Weighted clusters for the spin-1 bilinear-biquadratic model on a four-coordinated hexagonal net, J = (0.4, 1), b = 0.5

Spins 1 sit on an infinite four-coordinated hexagonal net. Its 3D cell has six sites (A1 to A6), and A3(0,1,0) is A3 shifted by (0,1,0) cells. Each cell's twelve bonds form two symmetry classes:
class 1, J₁ = 0.4: A1–A3, A1–A3(0,1,0), A2–A6, A2–A6(−1,0,0), A4–A5, A4–A5(1,1,0) (making chains)
class 2, J₂ = 1: A1–A2, A1–A4(0,0,−1), A2–A4, A3–A5(1,0,−1), A3–A6, A5–A6(−1,0,0) (making chains)
H = Σ J [Sᵢ·Sⱼ + b (Sᵢ·Sⱼ)²] counts each bond once, with b = 0.5 and ħ = 1. Bound the ground-state energy per site, e.

Bounds are rounded outwards (lower ones down, upper ones up). Unless stated otherwise, gaps and percentages come from the printed numbers.

Let c₁, c₂ be the means of ⟨S·S⟩ over each class and q₁, q₂ those of ⟨(S·S)²⟩ over each class. Then e = 0.4 c₁ + c₂ + 0.2 q₁ + 0.5 q₂. One bond has S·S = −2, −1, 1 at total spin 0, 1, 2, with levels 0, −0.2, 0.6 in class 1; 0, −0.5, 1.5 in class 2. Term by term, e ≥ −0.2 − 0.5 = −0.7000.

Any state bounds e from above. These repeat a unit along the given cell vectors, perhaps with commuting or disjoint gates on top, so that interval arithmetic can evaluate them on the infinite lattice.
optimized unit | repeated by | e ≤
twelve unentangled spins | (1,0,0) (0,1,0) (0,0,2) | 10⁻⁶
two 9-site clusters | (1,0,0) (0,1,0) (0,0,3) | −0.1209
one 10-site, one 8-site and one 6-site cluster joined by four 3-site gates | (1,2,0) (1,1,−2) (1,0,0) | −0.1486

For Anderson's cluster bound, spread one cell's total couplings, 2.4 for c₁, 6 for c₂, 1.2 for q₁ and 3 for q₂, over the matching terms in a cluster, to make an operator W. Averaged over its symmetry copies, ⟨W⟩ = 6e in the ground state, so e ≥ λ/6 for its lowest eigenvalue λ. The weights can be tuned, and other terms added with weights that cancel over equivalent places, since neither changes that average. These are five of 35 clusters tried with tuned weights, each the best trade-off of bound and simplicity in its size range, except IV, picked as a weaker contrast:
I, A1 with its four neighbours: A1, A2, A4(0,0,−1), A3, A3(0,1,0)
II, a class-2 bond with four of its six neighbours: A1, A2, A3, A6, A4, A4(0,0,−1)
III, a class-2 bond with its six neighbours: A1, A2, A3, A6, A4, A4(0,0,−1), A3(0,1,0), A6(−1,0,0)
IV, a square with four of its eight neighbours: A1, A2, A6, A3, A4, A4(0,0,−1), A5(1,0,0), A5(1,0,−1)
V, a class-2 bond with its six neighbours and two further sites: A1, A2, A3, A6, A4, A4(0,0,−1), A3(0,1,0), A6(−1,0,0), A5(1,0,0), A5(1,0,−1)

The table has certified lower bounds on e, with the number of free weights in brackets. The gap is from a row's best bound to the best trial state's energy, relative to 1.0819, that state's depth below the infinite-temperature energy 14/15.
cluster | sites | bonds by class | equal weights | tuned weights | added pair terms | added four-site terms | gap | seconds
I | 5 | 2+2 | −0.3244 | none free | none free | none free | 16% | <0.1
II | 6 | 2+4 | −0.3365 | −0.2895 (4) | none free | none free | 13% | 0.2
III | 8 | 4+4 | −0.2932 | −0.2546 (6) | −0.2535 (10) | −0.2523 (16) | 9.6% | 2
IV | 8 | 2+6 | −0.3142 | −0.2842 (2) | none free | none free | 13% | 0.4
V | 10 | 4+6 | −0.3022 | −0.2472 (8) | −0.2430 (20) | not run | 8.7% | 31
On V, tuned weights close 36% of the gap from −0.3022 and added pair terms 2.7%.

Number the sites of V from 1 to 10. Each row's terms share its weight evenly.
for | terms | equal weight | mean in a ground state of that W | tuned weight
c₁ | 1–3, 2–4 | 1.2 | −0.501 | 1.47
c₁ | 1–7, 2–8 | 1.2 | −0.890 | 0.93
c₂ | 1–2 | 1 | −0.635 | 2.34
c₂ | 1–6, 2–5 | 2 | −0.963 | 2.45
c₂ | 3–4 | 1 | −1.073 | 0.63
c₂ | 3–10, 4–9 | 2 | −1.124 | 0.58
q₁ | 1–3, 2–4 | 0.6 | 1.529 | 0.75
q₁ | 1–7, 2–8 | 0.6 | 1.112 | 0.45
q₂ | 1–2 | 0.5 | 1.539 | 1.15
q₂ | 1–6, 2–5 | 1 | 1.118 | 1.23
q₂ | 3–4 | 0.5 | 1.562 | 0.33
q₂ | 3–10, 4–9 | 1 | 1.485 | 0.29
Equal weights let c₂ be −1.124 on 3–10 but −0.635 on the equivalent 1–2. Tuning gives these two terms the weights 0.29 and 2.3, and both means become −1.142 in a mixture of the tuned W's lowest states. For total Sᶻ = 0, 1, 2, 3, 4, W's lowest levels are −1.4827, −1.4740, −1.4553, −1.4376, −1.3998, and no other sector goes below the least of them. With these rounded weights, interval Cholesky factorization proves W ≥ −1.4828, so e ≥ −0.2472.

That optimum still tells apart operators that the lattice makes equivalent. Added terms equalize the sets (a), (b) and (c) in turn, each the best of up to four tried, using five of the twelve further free weights.
set | added terms | mean just before its turn | weight
(a) | S·S on 1–8, 2–7 | 0.665 | 0.024
(a) | S·S on 1–10, 2–9 | 0.537 | −0.156
(a) | S·S on 3–6, 4–5 | 0.612 | 0.132
(b) | (S·S)² on 1–8, 2–7 | 1.087 | −0.289
(b) | (S·S)² on 1–10, 2–9 | 1.126 | 0.13
(b) | (S·S)² on 3–6, 4–5 | 1.131 | 0.159
(c) | S·S on 1–4, 2–3 | 0.519 | −0.054
(c) | S·S on 5–8, 6–7 | 0.627 | 0.054
The twelve earlier weights are now 1.417, 0.983, 2.305, 2.582, 0.489, 0.624, 0.784, 0.416, 1.074, 1.241, 0.314, 0.371. With this rounding, W ≥ −1.4631, so e ≥ −0.2439, a gain of 0.0033. With unrounded weights, the three steps bring 49%, 34% and 17% of the gain. The table's −0.2430 comes from a separate certificate, with all 20 free weights tuned to seven decimals.

The best lower bound is the table's entry for V with added pair terms, whose certificate isn't printed. So −0.2430 ≤ e ≤ −0.1486, which is 0.1486 to 0.2430 below the unentangled state's 0.
uncertified mean | optimum of cluster V | best trial state | difference × coefficient in e
c₁ | −0.7560 | −0.6993 | 0.0227
c₂ | −1.1296 | −1.2550 | −0.1254
q₁ | 1.7425 | 1.7551 | 0.0025
q₂ | 1.6812 | 2.0701 | 0.1945
The last column adds up to 0.0943, which differs from cluster V's gap of 0.0944 owing to rounding.

Retuning cluster III, without added terms, at other values of b gives these bounds, beside its uncertified means:
b | e ≥ | c₁ | c₂ | q₁ | q₂
−0.1 | −2.1342 | −1.02 | −1.39 | 2.03 | 2.53
0.1 | −1.4750 | −1.05 | −1.38 | 2.03 | 2.43
0.3 | −0.8392 | −1.05 | −1.35 | 2.01 | 2.30
0.7 | 0.1449 | −0.46 | −0.90 | 1.38 | 1.20
0.9 | 0.4783 | −0.36 | −0.82 | 1.27 | 1.10
1.3 | 1.0913 | −0.24 | −0.75 | 1.15 | 1.03
Used as a trial state at another b, the original ground state has energy e + (0.4 q₁ + q₂)(b − 0.5), which can't be below that row's bound. Since e ≤ −0.1486, b = 0.9 gives 0.4 q₁ + q₂ ≥ (0.4783 + 0.1486)/0.4 ≥ 1.567 and b = −0.1 gives 0.4 q₁ + q₂ ≤ (−2.1342 + 0.1486)/(−0.6) ≤ 3.310.